Ground-space overlaps and the gap of a qutrit chain with a matrix-product ground state

On an infinite chain with the states |0⟩, |1⟩, |2⟩, Ω has amplitudes ⋯A(s₁)A(s₂)⋯, where
A(0) = [[2,0,0], [0,−1,0], [0,0,−2]]
A(1) = [[0,3,0], [0,0,3], [0,0,0]]
A(2) = [[0,0,0], [1,0,0], [0,1,0]]
In H = Σhᵢ, each h projects 3 adjacent sites on the kernel of their density matrix in Ω. Bound the bulk gap Δ.

All bounds are rounded outwards (lower ones down, upper ones up). Percentages come from the printed bounds.

The entries of A(s₁)A(s₂)A(s₃) give the 3-site states that occur in Ω:
(1,1): 8|000⟩ + 6|012⟩ − 3|102⟩ + 6|120⟩
(1,2): 12|001⟩ − 6|010⟩ + 3|100⟩ + 9|112⟩ + 9|121⟩
(1,3): 18|011⟩ − 9|101⟩ − 18|110⟩
(2,1): |002⟩ − 2|020⟩ + 3|122⟩ + 4|200⟩ + 3|212⟩
(2,2): −|000⟩ − 3|012⟩ − 3|021⟩ − 6|102⟩ − 3|120⟩ + 6|201⟩ − 3|210⟩
(2,3): 3|001⟩ + 6|010⟩ + 12|100⟩ + 9|121⟩ + 9|211⟩
(3,1): −2|022⟩ − |202⟩ + 2|220⟩
(3,2): 4|002⟩ + 2|020⟩ + |200⟩ + 3|212⟩ + 3|221⟩
(3,3): −8|000⟩ − 6|021⟩ − 3|201⟩ − 6|210⟩
They span 9 of 27 dimensions. Products of length 2 span all 3×3 matrices and 3 sites have exactly 9 zero-energy states. So on any longer stretch those differ only by their end indices, and Ω is the infinite chain's only one.

Lower bounds. Let εₘ be the least nonzero level of m consecutive terms with open ends. Terms more than 2 apart commute, so their products are ≥ 0, and ‖h‖ ≤ 1. Squaring the block and adding its translates, as Knabe did, then gives Δ ≥ (mεₘ − 2²)/(m − 2), which no length below makes positive. A semidefinite program also finds a γ for which H² − γH splits into positive m-term pieces and positive distant products, so Δ ≥ γ.
m | largest matrix | εₘ ≥ | unknowns in the program | γ | seconds
3 | 51 | 0.6096 | 458 | 0.278 | 0.2
4 | 141 | 0.5397 | 4210 | 0.362 | 18
5 | 393 | 0.5250 | – | not run | 0.4

The transfer map E(X) = ΣA(s)XA(s)ᵀ is [[4,9,0], [1,1,9], [0,1,4]] on X₁₁,X₂₂,X₃₃, [[−2,9], [1,2]] on X₁₂,X₂₃ (likewise transposed) and −4 on X₁₃ (likewise transposed). From (x + 4)²(x + 2)(x − 4)(x − 7)(x² − 13)² = 0 its top eigenvalue is λ = 7, with left eigenvector L = diag(1, 3, 9) and right R = diag(9, 3, 1). The next in modulus is 4, so the correlation length is 1.79.

Inner products of n-site ground states are entries of Eⁿ, here block by block:
E²: [[25,45,81], [5,19,45], [1,5,25]]; [[13,0], [0,13]]; 16
E³: [[145,351,729], [39,109,351], [9,39,145]]; [[−26,117], [13,26]]; −64
They fix δ = ‖G_XY G_YZ − G_XYZ‖, where G projects on the zero-energy states of adjacent stretches X, Y, Z. Following Fannes, Nachtergaele and Werner, cover the chain by blocks XY of m terms, s = |X| = |Z| sites apart. Each is at least εₘ(1 − G), and those projectors add up to an operator with gap at least 1 − 2δ. Averaging over the s placements gives Δ ≥ (s/m)εₘ(1 − 2δ):
3+2+3 sites: δ ≤ 0.397, Δ ≥ (3/3)·0.6096·0.206 ≥ 0.125
3+3+3 sites: δ ≤ 0.238, Δ ≥ (3/4)·0.5397·0.524 ≥ 0.212
4+3+4 sites: δ ≤ 0.229, Δ ≥ (4/5)·0.5250·0.542 ≥ 0.227
Nachtergaele's martingale method instead sorts an excitation by the leftmost site Z at which it leaves the ground space. If YZ has n sites and m terms, X is infinite and δ√n < 1, then Δ ≥ εₘ(1 − δ√n)²/m:
∞+4+1 sites: δ ≤ 0.14, δ√5 ≤ 0.314, Δ ≥ 0.6096·0.686²/3 ≥ 0.0956
∞+5+1 sites: δ ≤ 0.0809, δ√6 ≤ 0.199, Δ ≥ 0.5397·0.801²/4 ≥ 0.0865
∞+6+1 sites: δ ≤ 0.0444, δ√7 ≤ 0.118, Δ ≥ 0.5250·0.882²/5 ≥ 0.0816

One site has density matrix [[3,0,0], [0,2,0], [0,0,2]]/7. A single mode Σₓe^(ikx)(Oₓ − ⟨O⟩)Ω is orthogonal to Ω, so Δ is at most its energy f/S, where f and S are the Fourier sums over all x of ⟨O₀†HOₓ⟩ and of the connected Cₓ = ⟨O₀†Oₓ⟩. Leaving out each O that repeats a bound:
O | ⟨O⟩ | C₀, C₁, C₂ | f | k | S | Δ ≤
|0⟩⟨0| | 3/7 | 12/49, 2/49, −4/343 | 0.535 + 0.178 cos k − 0.0834 cos 2k | 0 | 136/441 | 2.05
|0⟩⟨1| | 0 | 2/7, 0, −1/343 | 0.486 − 0.141 cos 2k | 0 | 5/18 | 1.25
|1⟩⟨0| | 0 | 3/7, 0, −1/343 | 0.833 − 0.177 cos 2k | 0 | 53/126 | 1.56
|1⟩⟨1| | 2/7 | 10/49, −1/49, −1/49 | 0.417 − 0.142 cos k − 0.117 cos 2k | π/3 | 0.222 | 1.83
|1⟩⟨2| | 0 | 2/7, 3/49, −12/343 | 0.565 + 0.373 cos k − 0.192 cos 2k | 2π/3 | 11/37 | 1.60
Optimizing a plane wave of one tensor that replaces the A's on 1, 2, 3, 4 sites (18, 54, 162, 486 parameters, 1 s) gives Δ ≤ 0.467, 0.461, 0.455, 0.454 at k = 0.

So 0.362 ≤ Δ ≤ 0.454, a width of 20% of the upper bound. Overlapping blocks reach 50% of the upper bound, and the martingale method 21%.